A one-dimensional cluster A₂B₂C with contact forces

The real line holds two bosons A of mass 5, two bosons B of mass 9 and a fixed centre C. H = Σpᵢ²/2mᵢ + Σgᵢⱼδ(xᵢ − xⱼ) over ten pairs (ħ = 1), where g(AA) = −2, g(AB) = 1, g(AC) = −2, g(BB) = −3 and g(BC) = −3. Is A₂B₂C stable, and where is the bottom E of its spectrum?

Decimal bounds are rounded outwards (lower ones down, upper ones up). Percentages come from the printed bounds.

A pair of reduced mass μ has the cusp exp(−κ|x|), with κ = −μg: κ(AA) = 2 × 5/2 = 5, κ(AB) = −1 × 45/14 = −45/14, κ(AC) = 2 × 5 = 10, κ(BB) = 3 × 9/2 = 27/2 and κ(BC) = 3 × 9 = 27. So A₂ is bound at −½ × 5 × 2 = −5, AC is bound at −½ × 10 × 2 = −10, B₂ is bound at −½ × 27/2 × 3 = −81/4 and BC is bound at −½ × 27 × 3 = −81/2.

Share each particle's kinetic energy equally among its attractive pairs (two for A, two for B), which then have reduced masses μ(AA) = 5, μ(AC) = 10, μ(BB) = 9 and μ(BC) = 18. Dropping the AB repulsion leaves E ≥ −Σμg²/2 = −505/2 = −252.5000.

Barta: E is at least the least Hψ/ψ of any positive ψ. The product ψ of the ten cusps cancels every δ, and decays in each gap at the rate a = Σκ of the pairs spanning it. With vᵢ = −∂ᵢ ln ψ/mᵢ, the 16 orderings up to reflection have
ordering | a | v | Hψ/ψ = −Σ½mv² | probability
AABBC | 60/7, 50/7, 757/14, 74 | −12/7, 2/7, −73/14, −31/14, 0 | −4255/28 | 0.1045
AABCB | 60/7, 50/7, 757/14, 477/14 | −12/7, 2/7, −73/14, 0, 53/14 | −5443/28 | 0.2270
AACBB | 60/7, 50/7, 288/7, 477/14 | −12/7, 2/7, 0, 11/14, 53/14 | −2095/28 | 0.2983
ABABC | 60/7, 687/14, 757/14, 74 | −12/7, −9/2, −1, −31/14, 0 | −3445/28 | 0.0152
ABACB | 60/7, 687/14, 757/14, 477/14 | −12/7, −9/2, −1, 0, 53/14 | −4633/28 | 0.0330
ABBAC | 60/7, 687/14, 438/7, 74 | −12/7, −9/2, −3/2, −16/7, 0 | −23845/196 | 0.0131
ABBCA | 60/7, 687/14, 438/7, 60/7 | −12/7, −9/2, −3/2, 0, 12/7 | −22725/196 | 0.1135
ABCAB | 60/7, 687/14, 687/14, 477/14 | −12/7, −9/2, 0, 3, 53/14 | −5193/28 | 0.0364
ABCBA | 60/7, 687/14, 687/14, 60/7 | −12/7, −9/2, 0, 9/2, 12/7 | −38601/196 | 0.0724
ACABB | 60/7, 438/7, 288/7, 477/14 | −12/7, 0, 30/7, 11/14, 53/14 | −3375/28 | 0.0341
ACBAB | 60/7, 438/7, 687/14, 477/14 | −12/7, 0, 3/2, 3, 53/14 | −2925/28 | 0.0286
BAABC | 477/14, 687/14, 757/14, 74 | −53/14, −3, −1, −31/14, 0 | −21865/196 | 0.0038
BAACB | 477/14, 687/14, 757/14, 477/14 | −53/14, −3, −1, 0, 53/14 | −30181/196 | 0.0083
BABAC | 477/14, 687/14, 438/7, 74 | −53/14, −3, −3/2, −16/7, 0 | −3085/28 | 0.0033
BACAB | 477/14, 687/14, 687/14, 477/14 | −53/14, −3, 0, 3, 53/14 | −34101/196 | 0.0046
BBAAC | 477/14, 288/7, 438/7, 74 | −53/14, −11/14, −30/7, −16/7, 0 | −505/4 | 0.0039
The least value, in ABCBA, proves E ≥ −38601/196 ≥ −196.9439. The probabilities go as 1/Πa, halved for ABCBA and BACAB with no separate mirror image, and averaging with their unrounded values gives E ≤ −135.8735.

The v need not be a gradient. Squaring ∂ᵢ + mᵢvᵢ proves E ≥ −max Σ½mv² whenever the separation speeds of two neighbours, before and after their exchange, add up to at least −2g: 4 for AA, −2 for AB, 4 for AC, 6 for BB and 6 for BC. The centre C keeps v = 0. The optimum rounds to this, with v reversed and negated in mirror images.
ordering | v | Σ½mv²
AABBC | −1.42, 0.58, −5.11, −2.11, 0 | 143.4209
AABCB | −1.43, 0.57, −3.93, 0, 3.89 | 143.521
AACBB | −1.85, 0.15, 0, 2.07, 5.07 | 143.5666
ABABC | −1.52, −4.91, −1.22, −2.37, 0 | 143.2595
ABACB | −1.46, −4.03, −1.53, 0, 3.63 | 143.56135
ABBAC | −1.47, −4.83, −1.83, −2.68, 0 | 143.40835
ABBCA | −1.29, −5.07, −2.07, 0, 1.32 | 143.47035
ABCAB | −1.38, −3.94, 0, 2.47, 3.44 | 143.12065
ABCBA | −0.96, −3.93, 0, 3.93, 0.96 | 143.6121
ACABB | −1.68, 0, 4.15, 1.34, 4.34 | 142.95265
ACBAB | −1.65, 0, 2.06, 2.87, 4.65 | 143.79595
BAABC | −4.42, −3.03, −1.03, −2.6, 0 | 143.9383
BAACB | −3.74, −3.17, −1.17, 0, 3.4 | 143.5087
BABAC | −4.45, −3.09, −1.92, −2.35, 0 | 143.37655
BACAB | −3.39, −2.83, 0, 2.83, 3.39 | 143.4734
BBAAC | −4.15, −1.15, −4.32, −2.32, 0 | 143.5645
In AABCB, for instance, AA has 2 × 2 = 4, AB has −4.5 + 2.5 = −2 with ABACB, BC has 3.93 + 2.07 = 6 with AACBB and CB has 3.89 + 2.11 = 6 with AABBC. Hence E ≥ −143.9383.

For an upper bound, let the rate in a gap depend freely on the two groups that it separates: a = 7 for A–AB₂C, 37.7 for B–A₂BC, 67.4 for C–A₂B₂, 5.1 for A₂–B₂C, 46.5 for AB–ABC, 65.4 for AC–AB₂, 54.6 for B₂–A₂C and 46.4 for BC–A₂B.
ordering | probability | v | Σ½mv² | contacts Σga
AABBC | 0.1533 | −1.4, 0.38, −413/90, −7/3, 0 | 124.5 | −14 + 5.1 − 139.2 − 202.2 = −350.3
AABCB | 0.2741 | −1.4, 0.38, −413/90, 0, 377/90 | 179.0 | −14 + 5.1 − 139.2 − 113.1 = −261.2
AACBB | 0.2330 | −1.4, 0.38, 0, 169/90, 377/90 | 100.1 | −14 − 10.2 − 163.8 − 113.1 = −301.1
ABABC | 0.0168 | −1.4, −79/18, 0.02, −7/3, 0 | 116.1 | 7 + 46.5 + 46.4 − 202.2 = −102.3
ABACB | 0.0301 | −1.4, −79/18, 0.02, 0, 377/90 | 170.5 | 7 + 46.5 − 92.8 − 113.1 = −152.4
ABBAC | 0.0119 | −1.4, −79/18, −2.1, −0.4, 0 | 111.8 | 7 − 139.5 + 65.4 − 134.8 = −201.9
ABBCA | 0.1149 | −1.4, −79/18, −2.1, 0, 1.4 | 116.3 | 7 − 139.5 − 196.2 − 14 = −342.7
ABCAB | 0.0300 | −1.4, −79/18, 0, 1.76, 377/90 | 178.3 | 7 − 139.5 − 93 + 37.7 = −187.8
ABCBA | 0.0808 | −1.4, −79/18, 0, 79/18, 1.4 | 183.2 | 7 − 139.5 − 139.5 + 7 = −265
ACABB | 0.0182 | −1.4, 0, 2.16, 169/90, 377/90 | 111.4 | −14 − 130.8 + 54.6 − 113.1 = −203.3
ACBAB | 0.0213 | −1.4, 0, 2.1, 1.76, 377/90 | 111.4 | −14 − 196.2 + 46.5 + 37.7 = −126
BAABC | 0.0031 | −377/90, −1.76, 0.02, −7/3, 0 | 111.2 | 37.7 − 93 + 46.4 − 202.2 = −211.1
BAACB | 0.0056 | −377/90, −1.76, 0.02, 0, 377/90 | 165.7 | 37.7 − 93 − 92.8 − 113.1 = −261.2
BABAC | 0.0022 | −377/90, −1.76, −2.1, −0.4, 0 | 106.9 | 37.7 + 46.5 + 65.4 − 134.8 = 14.8
BACAB | 0.0028 | −377/90, −1.76, 0, 1.76, 377/90 | 173.4 | 37.7 − 93 − 93 + 37.7 = −110.6
BBAAC | 0.0019 | −377/90, −169/90, −2.16, −0.4, 0 | 106.9 | −113.1 + 54.6 − 130.8 − 134.8 = −324.1
The unrounded entries give E ≤ −139.9768, and sums of 3, 8 and 24 such functions, with identical particles told apart and then symmetrized, give −140.5339, −141.3640 and −141.6535 (3.5 s).

Against E ≤ −141.6535, relative gaps are 78% for shared kinetic energy, 39% for Barta and 1.3% for the unrounded v, whose bound is −143.4952 (50 ms). Dropping the AB repulsion lowers that to −170.438.

The same bound on the fragments gives thresholds of at least −141.8900 for A₂ + B₂C, at least −137.1805 for A + AB₂C, at least −59.4165 for B + A₂BC, at least −54.0500 for B₂ + A₂C, at least −45.5001 for BC + A₂B, at least −44.6007 for AB + ABC, at least −30.2501 for AC + AB₂ and at least −25.2501 for C + A₂B₂. The upper bound is not below the value for A₂ + B₂C, so stability is left open.